Quantum Max Cut on an octagonal antiprism, with weights

On 16 qubits, hᵢⱼ = (1 − SWAPᵢⱼ)/2 projects on a singlet. Bound the top eigenvalue λ of Σ w hᵢⱼ over the 32 edges:
w = 3 on 1–2, 1–8, 2–3, 3–4, 4–5, 5–6, 6–7, 7–8, 9–10, 9–16, 10–11, 11–12, 12–13, 13–14, 14–15, 15–16
w = 1 on 1–9, 1–10, 2–10, 2–11, 3–11, 3–12, 4–12, 4–13, 5–13, 5–14, 6–14, 6–15, 7–15, 7–16, 8–9, 8–16

Bounds are rounded outwards (lower ones down, upper ones up). Percentages come from the printed bounds, and the share of λ that the matching achieves is rounded down.

Any state's score bounds λ from below. A maximum cut, {1,3,5,7,10,12,14,16} | {2,4,6,8,9,11,13,15}, misses 1–10, 2–11, 3–12, 4–13, 5–14, 6–15, 7–16, 8–9, and scores 56/2 as a product state. Singlets on the matching 1–8, 2–3, 4–5, 6–7, 9–16, 10–11, 12–13, 14–15 leave 1/4 on the other edges, and score 24 + 40/4 = 34.

From above, a star of d edges has Σh ≤ (d+1)/2, so the positive parts of 2⟨h⟩ − 1 form a fractional matching. Its dual, yᵢ + yⱼ ≥ w with y = 3 on {1,3,5,7}, 2 on {9,11,13,15} and 1 on {10,12,14,16} (0 elsewhere), gives λ ≤ (64 + 24)/2 = 44.

Squares of Hermitian operators are nonnegative, and expand by h² = h and {hᵢⱼ, hᵢₖ} = (hᵢⱼ + hᵢₖ − hⱼₖ)/2. Images are under the 32 symmetries generated by (2 8)(3 7)(4 6)(9 10)(11 16)(12 15)(13 14), (1 2 3 4 5 6 7 8)(9 10 11 12 13 14 15 16) and (1 9 8 16 7 15 6 14 5 13 4 12 3 11 2 10).
  (5 − 3(h₁,₂ + h₁,₈) − (h₁,₉ + h₁,₁₀))² = 25 − 13.5(h₁,₂ + h₁,₈) − 5.5(h₁,₉ + h₁,₁₀) − 4.5h₂,₈ − 1.5(h₂,₉ + h₂,₁₀ + h₈,₉ + h₈,₁₀) − 0.5h₉,₁₀, weight 1, 16 images
  (8 − 5(h₁,₂ + h₁,₈) − (h₁,₉ + h₁,₁₀))² = 64 − 37.5(h₁,₂ + h₁,₈) − 9.5(h₁,₉ + h₁,₁₀) − 12.5h₂,₈ − 2.5(h₂,₉ + h₂,₁₀ + h₈,₉ + h₈,₁₀) − 0.5h₉,₁₀, weight 3, 16 images
The weighted sum is ≥ 0, with constant 16×25 + 16×3×64 = 3472. Dropping non-edges, each coefficient of −h should reach 85w:
  16 edges like 1–2: 2×13.5 + 0.5 + 2×3×37.5 + 3×0.5 = 254, short by 1 each
  16 edges like 1–9: 2×5.5 + 2×1.5 + 2×3×9.5 + 2×3×2.5 = 86
Since h ≤ 1, λ ≤ (3472 + 16)/85 < 41.0353.

Diagonalization certifies 38.0048 ≤ λ ≤ 38.0049. Measured from the lower end, the stars are 16% off and these squares 8.0%. At level k of a hierarchy, a semidefinite program finds the best sum of squares of degree-k polynomials in Paulis or swaps:
  Pauli level 1 (8 moments): λ ≤ 52.0001, 37% off
  swap level 1 (220 moments, 0.1 s): λ ≤ 38.8319, 2.2% off
  Pauli level 2 (220 moments, 0.3 s): λ ≤ 38.0917, 0.23% off

Uncertified ⟨h⟩ at swap level 1 (in brackets, the top eigenstate), for one edge of each symmetry class: 0.71 (0.70) on 1–2, 0.30 (0.26) on 1–9.

Total spin 8 scores 0. For each lower total spin S, the top eigenvalue, and its bound from swap level 1 with ⟨hS²⟩ = S(S+1)⟨h⟩ imposed:
  S = 7, irrep [15,1], dimension 16 − 1 = 15: 7; bound 7.845
  S = 6, irrep [14,2], dimension 120 − 16 = 104: 13.811; bound 15.487
  S = 5, irrep [13,3], dimension 560 − 120 = 440: 19.987; bound 22.339
  S = 4, irrep [12,4], dimension 1820 − 560 = 1260: 25.925; bound 28.162
  S = 3, irrep [11,5], dimension 4368 − 1820 = 2548: 30.400; bound 32.751
  S = 2, irrep [10,6], dimension 8008 − 4368 = 3640: 34.640; bound 36.076
  S = 1, irrep [9,7], dimension 11440 − 8008 = 3432: 36.452; bound 38.174
  S = 0, irrep [8,8], dimension 12870 − 11440 = 1430: 38.005; bound 38.830
Only S = 0 and 1 have bounds reaching λ.

By the printed squares alone, the matching achieves 34/41.0353 ≥ 82.8% of λ.